Weighted clusters for the transverse-field Ising antiferromagnet on the square-hexagon-dodecagon lattice with the short diagonals of its hexagons, J = (1, 1, 1, 1), h = 1

Spins 1/2 with Pauli matrices X, Y, Z sit on the infinite square-hexagon-dodecagon lattice with the short diagonals of its hexagons. Its 2D cell has twelve sites (A1 to A12), and A12(0,1) is A12 shifted by (0,1) cells. Each cell's 30 bonds form four symmetry classes:
class 1, J₁ = 1: A1–A7, A2–A5, A3–A4, A6–A11, A8–A12, A9–A10 (making dimers)
class 2, J₂ = 1: A1–A12(0,1), A2–A6, A3–A9(1,0), A4–A10(1,0), A5–A11, A7–A8(0,1) (making dimers)
class 3, J₃ = 1: A1–A2, A3–A7, A4–A5, A6–A9, A8–A11, A10–A12 (making dimers)
class 4, J₄ = 1: A1–A3, A1–A5, A2–A4, A2–A7, A3–A5, A4–A7, A6–A8, A6–A10, A8–A10, A9–A11, A9–A12, A11–A12 (short diagonals, making triangles)
H = Σ J ZᵢZⱼ − h Σ Xᵢ counts each bond once, with h = 1. Bound the ground-state energy per site, e.

Bounds are rounded outwards (lower ones down, upper ones up). Gaps and percentages come from the printed numbers.

Let z₁, z₂, z₃, z₄ be the means of ⟨ZZ⟩ over each class and x that of ⟨X⟩ over the sites. Then e = 0.5 z₁ + 0.5 z₂ + 0.5 z₃ + z₄ − x. A site's X term anticommutes with its half of its bonds, of norm 2.5. Their squares add, so e ≥ −√(1² + 2.5²) ≥ −2.6926.

Any state bounds e from above. These repeat a unit along the given cell vectors, perhaps with commuting or disjoint gates on top, so that interval arithmetic can evaluate them on the infinite lattice.
optimized unit | repeated by | e ≤
24 unentangled spins | (1,0) (1,−2) | −1.4558
24 spins with 60 commuting gates exp(−iθSᶻSᶻ), one a bond, in local axes | (1,0) (1,−2) | −1.4859
two 12-site clusters | (1,0) (1,−2) | −1.4761
two 12-site clusters joined by four 4-site gates | (1,0) (1,−2) | −1.4954

For Anderson's cluster bound, spread one cell's total couplings, 6 for z₁, 6 for z₂, 6 for z₃, 12 for z₄ and −12 for x, over the matching terms in a cluster, to make an operator W. Averaged over its symmetry copies, ⟨W⟩ = 12e in the ground state, so e ≥ λ/12 for its lowest eigenvalue λ. The weights can be tuned, and other terms added with weights that cancel over equivalent places, since neither changes that average. These are five of 36 clusters tried with tuned weights, each the best trade-off of bound and simplicity in its size range, except III, picked as a weaker contrast:
I, A1 with its five neighbours: A1, A7, A2, A3, A5, A12(0,1)
II, a square with four of its six neighbours: A1, A2, A4, A3, A5, A7, A6, A12(0,1)
III, a square with four of its eight neighbours: A1, A7, A8(0,1), A12(0,1), A2, A3, A10(0,1), A11(0,1)
IV, a square with four of its six neighbours and two further sites: A1, A2, A4, A3, A5, A7, A6, A12(0,1), A11, A8(0,1)
V, a class-4 triangle with its six neighbours and three further sites: A1, A3, A5, A2, A4, A7, A11, A9(1,0), A12(0,1), A6, A8(0,1), A10(1,0)

The table has certified lower bounds on e, with the number of free weights in brackets. The gap is from a row's best bound to the best trial state's energy, relative to that energy's magnitude, 1.4954.
cluster | sites | bonds by class | equal weights | tuned weights | added pair terms | added three-site terms | gap | seconds
I | 6 | 2+1+2+4 | −1.7635 | −1.5939 (10) | −1.5900 (23) | −1.5896 (69) | 6.3% | 0.4
II | 8 | 3+2+3+6 | −1.6137 | −1.5693 (7) | −1.5613 (18) | −1.5576 (64) | 4.2% | 1
III | 8 | 2+2+4+4 | −1.7785 | −1.7264 (1) | none free | none free | 15% | 0.2
IV | 10 | 5+4+3+6 | −1.6331 | −1.5538 (10) | −1.5462 (40) | not run | 3.4% | 1
V | 12 | 6+6+3+6 | −1.6395 | −1.5427 (2) | −1.5423 (4) | not run | 3.1% | 4
On V, tuned weights close 67% of the gap from −1.6395 and added pair terms 0.28%. The 6 sites of I beat the 8 of III by 0.1368.

Number the sites of V from 1 to 12. Each row's terms share its weight evenly.
for | terms | equal weight | mean in a ground state of that W | tuned weight
z₁ | 1–6, 2–5, 3–4 | 3 | 0.007 | 6
z₁ | 7–10, 8–12, 9–11 | 3 | −0.459 | 0
z₂ | 1–9, 2–8, 3–7, 4–10, 5–12, 6–11 | 6 | −0.525 | 6
z₃ | 1–4, 2–6, 3–5 | 6 | −0.625 | 6
z₄ | 1–2, 1–3, 2–3, 4–5, 4–6, 5–6 | 12 | −0.319 | 12
x | 1, 2, 3, 4, 5, 6 | −6 | 0.526 | −10.4
x | 7, 8, 9, 10, 11, 12 | −6 | 0.738 | −1.6
Equal weights let z₁ be −0.459 on 7–10 but 0.007 on the equivalent 1–6. Tuning gives these two terms the weights 0 and 2.0, and both means become −0.301 in a mixture of the tuned W's lowest states. With these rounded weights, interval Cholesky factorization proves W ≥ −18.5125, so e ≥ −1.5428. The table's −1.5427 comes from a separate certificate, with the weights tuned to seven decimals.

The best lower bound is the table's entry for V with added pair terms, whose certificate isn't printed. So −1.5423 ≤ e ≤ −1.4954, which is 0.0396 to 0.0865 below the unentangled state's −1.4558. Diagonalizing 12 sites with periods (1,0) (0,1) gives an uncertified −1.4796, which the upper bound rules out for the infinite lattice.
uncertified mean | optimum of cluster V | best trial state | difference × coefficient in e
z₁ | −0.2997 | −0.4469 | −0.0736
z₂ | −0.6824 | −0.6701 | 0.0062
z₃ | −0.2995 | −0.1522 | 0.0737
z₄ | −0.3011 | −0.2977 | 0.0034
x | 0.6004 | 0.5631 | 0.0373
The last column adds up to 0.0470, which differs from cluster V's gap of 0.0469 owing to rounding.

Retuning cluster IV, without added terms, at other values of h gives these bounds, beside some of its uncertified means:
h | e ≥ | x
0.25 | −1.2015 | 0.26
0.5 | −1.2897 | 0.43
0.75 | −1.4107 | 0.53
1.25 | −1.7157 | 0.68
1.5 | −1.8949 | 0.75
2 | −2.2953 | 0.85
Used as a trial state at another h, the original ground state has energy e + (−x)(h − 1), which can't be below that row's bound. Since e ≤ −1.4954, h = 1.5 gives x ≤ (−1.8949 + 1.4954)/(−0.5) ≤ 0.799 and h = 0.5 gives x ≥ (−1.2897 + 1.4954)/0.5 ≥ 0.411.